A parabolic quantum dot with Dresselhaus coupling in a magnetic field

An electron in the continuum plane has H = ½π² + 2r² + (1/3)(σ_xπ_x − σ_yπ_y) − 0.1σ_z, with π = p + 1.5(−y, x) for a field B = 3, Pauli matrices σ and ħ = m = e = 1. Enclose E, the second level with J = L_z − σ_z/2 = 3/2.

Bounds, including intermediate ones, are rounded outwards (lower ones down, upper ones up). Relative gaps and percentages come from the printed numbers.

The Fock–Darwin frequencies are Ω = √(4 + 2.25) = 2.5 and Ω ± B/2 = 4 and 1. With n₊ and n₋ circular quanta, L_z = n₊ − n₋ and the energy is 2.5 + 4n₊ + n₋ − 0.1σ_z. The coupling raises n₊ while turning ↓ to ↑, with the squared element (1/3·4)²(n₊ + 1)/2.5 = (32/45)(n₊ + 1), and raises n₋ while turning ↑ to ↓, with (2/45)(n₋ + 1). The sector is a chain with energies aᵢ and bonds bᵢ from i to i + 1:
i | n₊, n₋, spin | aᵢ | bᵢ²
0 | 1, 0, ↓ | 6.6 | 64/45
1 | 2, 0, ↑ | 10.4 | 2/45
2 | 2, 1, ↓ | 11.6 | 32/15
3 | 3, 1, ↑ | 15.4 | 4/45
4 | 3, 2, ↓ | 16.6 | 128/45
5 | 4, 2, ↑ | 20.4 | 2/15
6 | 4, 3, ↓ | 21.6 | 32/9
7 | 5, 3, ↑ | 25.4 | 8/45

Cutting the chain gives upper bounds. For lower bounds, Cauchy–Schwarz trades each bond b of the tail for shifts −w and −b²/w of its two sites. If the tail then stays above ε, there are at most as many levels below ε as negative pivots dᵢ = aᵢ − ε − bᵢ²/dᵢ₊₁.

Keep 3 sites, with w alternating between 0.46 and 0.017 from b₂ on. Site 3 becomes 15.4 − 0.017 − (32/15)/0.46 ≥ 10.745, and site 4 becomes 16.6 − 0.46 − (4/45)/0.017 ≥ 10.911. Every two sites these rise by 3.5 and 2.4. At ε = 10.658:
  d₂ = 0.942 − 0.46 ≈ 0.482
  d₁ = −0.258 − (2/45)/0.482 ≈ −0.35021
  d₀ = −4.058 + (64/45)/0.35021 ≈ 0.0031
With one negative pivot, E ≥ 10.658. The plain cut at ε = 10.698 has
  d₂ = 0.902
  d₁ = −0.298 − (2/45)/0.902 ≈ −0.347273
  d₀ = −4.098 + (64/45)/0.347273 ≈ −0.0026
With two negative pivots, E ≤ 10.698.

Keep 6 sites, with w alternating between 0.013 and 0.25 from b₅ on. Site 6 becomes 21.6 − 0.25 − (2/15)/0.013 ≥ 11.093589743, and site 7 becomes 25.4 − 0.013 − (32/9)/0.25 ≥ 11.164777777. Every two sites these rise by 1.6 and 2.2. At ε = 10.659462549:
  d₅ = 9.740537451 − 0.013 ≈ 9.72754
  d₄ = 5.940537451 − (128/45)/9.72754 ≈ 5.648126
  d₃ = 4.740537451 − (4/45)/5.648126 ≈ 4.724799684
  d₂ = 0.940537451 − (32/15)/4.724799684 ≈ 0.4890191908
  d₁ = −0.259462549 − (2/45)/0.4890191908 ≈ −0.3503474167
  d₀ = −4.059462549 + (64/45)/0.3503474167 ≈ 0.000000014
With one negative pivot, E ≥ 10.659462549. The plain cut at ε = 10.659462565 has
  d₅ = 9.740537435
  d₄ = 5.940537435 − (128/45)/9.74053744 ≈ 5.648516131
  d₃ = 4.740537435 − (4/45)/5.648516131 ≈ 4.724800755343
  d₂ = 0.940537435 − (32/15)/4.724800755343 ≈ 0.4890192771346
  d₁ = −0.259462565 − (2/45)/0.4890192771346 ≈ −0.3503474166256
  d₀ = −4.059462565 + (64/45)/0.3503474166256 ≈ −0.00000000090
With two negative pivots, E ≤ 10.659462565.

In exact arithmetic, with gaps relative to the oscillator energy 2.5:
sites | first w | lower | upper | relative gap | seconds
2 | 0.093 | 10.657 | 10.744 | 0.035 | 0.04
3 | 0.46 | 10.658 | 10.698 | 0.016 | 0.04
4 | 0.016 | 10.65945 | 10.65968 | 9.2e-5 | 0.04
5 | 0.3 | 10.659462 | 10.659474 | 4.8e-6 | 0.04
6 | 0.013 | 10.659462549 | 10.659462565 | 6.4e-9 | 0.03

The eigenstate's weights on sites 0 to 5 are about 0.0669, 0.7752, 0.1441, 0.0137, 3.8e-5 and 1.2e-6 (uncertified). They give ⟨σ_z⟩ ≈ 0.578. Second-order perturbation theory from site 1 gives 10.4 + (64/45)/3.8 − (2/45)/1.2 ≈ 10.7372, which is above the best upper bound by 3.1% of 2.5.

The lowest level at six values of J:
J | without the coupling | lower | upper
3/2 | 6.6 | 6.25607 | 6.25608
1/2 | 2.6 | 2.42089 | 2.42090
−1/2 | 2.4 | 2.35955 | 2.35956
−3/2 | 3.4 | 3.32185 | 3.32186
−5/2 | 4.4 | 4.28640 | 4.28641
−7/2 | 5.4 | 5.25283 | 5.25284
Of these, J = −1/2 is the lowest. Any other J has n₊ ≥ 2 or n₋ ≥ 4, so its quanta carry at least 4. Completing squares with a share 0.2 of that energy absorbs the coupling, and leaves at least 2.5 + 0.8·4 + min(0.1 − (8/45)/0.2, −0.1 − (2/45)/0.2) ≥ 4.911, so J = −1/2 is the ground state.